Matching powers in a factorization for a linear rotor in an axial field

(a) A linear rotor has H = L² + V with V = −(21/4) cos θ − (9/4) cos²θ + 9 cos³θ − 9 cos⁴θ, in units of its rotational constant. E₀ is its lowest energy. Choose the factorization so as to cancel as much of V as possible. Does it give E₀ exactly?
(b) As in (a), with V = −(29/4) cos θ − 4 cos²θ + 12 cos³θ − 9 cos⁴θ.
(c) As in (a), with V = −(45/4) cos θ − 9 cos²θ + 18 cos³θ − 9 cos⁴θ.

Bounds are rounded outwards (lower ones down, upper ones up). Gaps and percentages come from the rounded numbers as printed.

(a) The ground state has no node, so work among functions of θ alone. Here ∇²ψ = ψ″ + ψ′ cot θ, with weight sin θ. With c = cos θ ∈ [−1, 1], V = −9c⁴ + 9c³ − 9c²/4 − 21c/4.

For real W(θ), integrating ‖ψ′ + Wψ‖² by parts gives H = A†A + U, with A = d/dθ + W and U = V + div W − W², where div W = W′ + W cot θ. As A†A ≥ 0, E₀ ≥ inf U, and a number lies under U if the difference can be written with no negative term. Take W = (ac + b) sin θ, and cancel the coefficients in U of
  c⁴: a² − 9 = 0, take a = 3
  c³: 2ab + 9 = 6b + 9 = 0, so b = −3/2

With W = (3c − 3/2) sin θ,
  div W = 9c² − 3c − 3 and W² = −9c⁴ + 9c³ + 27c²/4 − 9c + 9/4
  U = 3c/4 − 21/4
  U + 6 = 3c/4 + 3/4 = (3/4)(c + 1) ≥ 0
so E₀ ≥ −6, though not with equality, as U isn't constant.

It pays to cancel less. For W = (29c/10 − 33/20) sin θ,
  div W = 87c²/10 − 33c/10 − 29/10 and W² = −841c⁴/100 + 957c³/100 + 91c²/16 − 957c/100 + 1089/400
  U = −59c⁴/100 − 57c³/100 + 61c²/80 + 51c/50 − 2249/400
  U + 237/40 = (c + 1/2)²[(c + 1)(61/100 − 59c/100) + 159/2800] + (25/112)(c + 39/50)² ≥ 0
so E₀ ≥ −237/40 = −5.925.

Upper bound. The mean energy of any trial state is at least E₀. Take ψ = 1 − 14c, so that ψ′ = 14 sin θ. Averaging over the normalized measure, ⟨cⁿ⁺²⟩/⟨cⁿ⟩ = (n + 1)/(n + 3) and odd moments vanish, so ⟨c²⟩ = 1/3, ⟨c⁴⟩ = 1/5 and ⟨c⁶⟩ = 1/7. Then
  norm = ⟨196c² − 28c + 1⟩ = 196/3 + 1 = 199/3
  kinetic = ⟨−196c² + 196⟩ = −196/3 + 196 = 392/3
  potential = ⟨−1764c⁶ + 2016c⁵ − 702c⁴ − 957c³ + 579c²/4 − 21c/4⟩ = −252 − 702/5 + 193/4 = −6883/20
and E₀ ≤ (392/3 − 6883/20)/(199/3) = −12809/3980 < −3.218.

A more flexible state does better. Take ψ = 1 − 4c + 8c², so that ψ′ = (4 − 16c) sin θ. With ⟨c⁸⟩ = 1/9 as well,
  norm = ⟨64c⁴ − 64c³ + 32c² − 8c + 1⟩ = 64/5 + 32/3 + 1 = 367/15
  kinetic = ⟨−256c⁴ + 128c³ + 240c² − 128c + 16⟩ = −256/5 + 80 + 16 = 224/5
  potential = ⟨−576c⁸ + 1152c⁷ − 1008c⁶ + 168c⁵ + 183c⁴ − 141c³ + 159c²/4 − 21c/4⟩ = −64 − 144 + 183/5 + 53/4 = −3163/20
and E₀ ≤ (224/5 − 3163/20)/(367/15) = −6801/1468 < −4.632.

So −5.925 ≤ E₀ ≤ −4.632, a gap of 14% of the zero-point energy (9.11). Numerically (uncertified) E₀ ≈ −5.8925. On the same scale the lower bounds −6.000 and −5.925 miss it by 1.2% and 0.36%, and the upper bounds −3.218 and −4.632 by 29% and 14%.

(b) With c = cos θ ∈ [−1, 1], V = −9c⁴ + 12c³ − 4c² − 29c/4.

Take W = (ac + b) sin θ, and cancel the coefficients in U of
  c⁴: a² − 9 = 0, take a = 3
  c³: 2ab + 12 = 6b + 12 = 0, so b = −2

With W = (3c − 2) sin θ,
  div W = 9c² − 4c − 3 and W² = −9c⁴ + 12c³ + 5c² − 12c + 4
  U = 3c/4 − 7
  U + 31/4 = 3c/4 + 3/4 = (3/4)(c + 1) ≥ 0
so E₀ ≥ −31/4 = −7.75, though not with equality, as U isn't constant.

It pays to cancel less. For W = (3c − 41/20) sin θ,
  div W = 9c² − 41c/10 − 3 and W² = −9c⁴ + 123c³/10 + 1919c²/400 − 123c/10 + 1681/400
  U = −3c³/10 + 81c²/400 + 19c/20 − 2881/400
  U + 123/16 = −3c³/10 + 81c²/400 + 19c/20 + 97/200 = (c + 4/5)²(223/400 − 3c/10) + (1/8)(c + 1)² + 2/625 ≥ 0
so E₀ ≥ −123/16 > −7.69.

Upper bound. Take ψ = 1 + 58c, so that ψ′ = −58 sin θ. Averaging over the normalized measure, ⟨cⁿ⁺²⟩/⟨cⁿ⟩ = (n + 1)/(n + 3) and odd moments vanish, so ⟨c²⟩ = 1/3, ⟨c⁴⟩ = 1/5 and ⟨c⁶⟩ = 1/7. Then
  norm = ⟨3364c² + 116c + 1⟩ = 3364/3 + 1 = 3367/3
  kinetic = ⟨−3364c² + 3364⟩ = −3364/3 + 3364 = 6728/3
  potential = ⟨−30276c⁶ + 39324c⁵ − 12073c⁴ − 24841c³ − 845c² − 29c/4⟩ = −30276/7 − 12073/5 − 845/3 = −737248/105
and E₀ ≤ (6728/3 − 737248/105)/(3367/3) < −4.25.

So −7.69 ≤ E₀ ≤ −4.25, a gap of 34% of the zero-point energy (10.1). Numerically (uncertified) E₀ ≈ −7.661. On the same scale the lower bounds −7.75 and −7.69 miss it by 0.88% and 0.29%, and the upper by 34%.

(c) With c = cos θ ∈ [−1, 1], V = −9c⁴ + 18c³ − 9c² − 45c/4.

Take W = (ac + b) sin θ, and cancel the coefficients in U of
  c⁴: a² − 9 = 0, take a = 3
  c³: 2ab + 18 = 6b + 18 = 0, so b = −3

With W = (3c − 3) sin θ,
  div W = 9c² − 6c − 3 and W² = −9c⁴ + 18c³ − 18c + 9
  U = 3c/4 − 12
  U + 51/4 = 3c/4 + 3/4 = (3/4)(c + 1) ≥ 0
so E₀ ≥ −51/4 = −12.75, though not with equality, as U isn't constant.

It pays to cancel less. For W = (3c − 76/25) sin θ,
  div W = 9c² − 152c/25 − 3 and W² = −9c⁴ + 456c³/25 − 151c²/625 − 456c/25 + 5776/625
  U = −6c³/25 + 151c²/625 + 91c/100 − 7651/625
  U + 127/10 = −6c³/25 + 151c²/625 + 91c/100 + 573/1250 = (c + 5/6)²(401/625 − 6c/25) + (11c/1500 + 289/22500) ≥ 0
so E₀ ≥ −127/10 = −12.7.

Upper bound. Take ψ = 1 + 16c, so that ψ′ = −16 sin θ. Averaging over the normalized measure, ⟨cⁿ⁺²⟩/⟨cⁿ⟩ = (n + 1)/(n + 3) and odd moments vanish, so ⟨c²⟩ = 1/3, ⟨c⁴⟩ = 1/5 and ⟨c⁶⟩ = 1/7. Then
  norm = ⟨256c² + 32c + 1⟩ = 256/3 + 1 = 259/3
  kinetic = ⟨−256c² + 256⟩ = −256/3 + 256 = 512/3
  potential = ⟨−2304c⁶ + 4320c⁵ − 1737c⁴ − 3150c³ − 369c² − 45c/4⟩ = −2304/7 − 1737/5 − 123 = −27984/35
and E₀ ≤ (512/3 − 27984/35)/(259/3) = −66032/9065 < −7.28.

So −12.70 ≤ E₀ ≤ −7.28, a gap of 45% of the zero-point energy (12.1). Numerically (uncertified) E₀ ≈ −12.681. On the same scale the lower bounds −12.75 and −12.70 miss it by 0.57% and 0.16%, and the upper by 45%.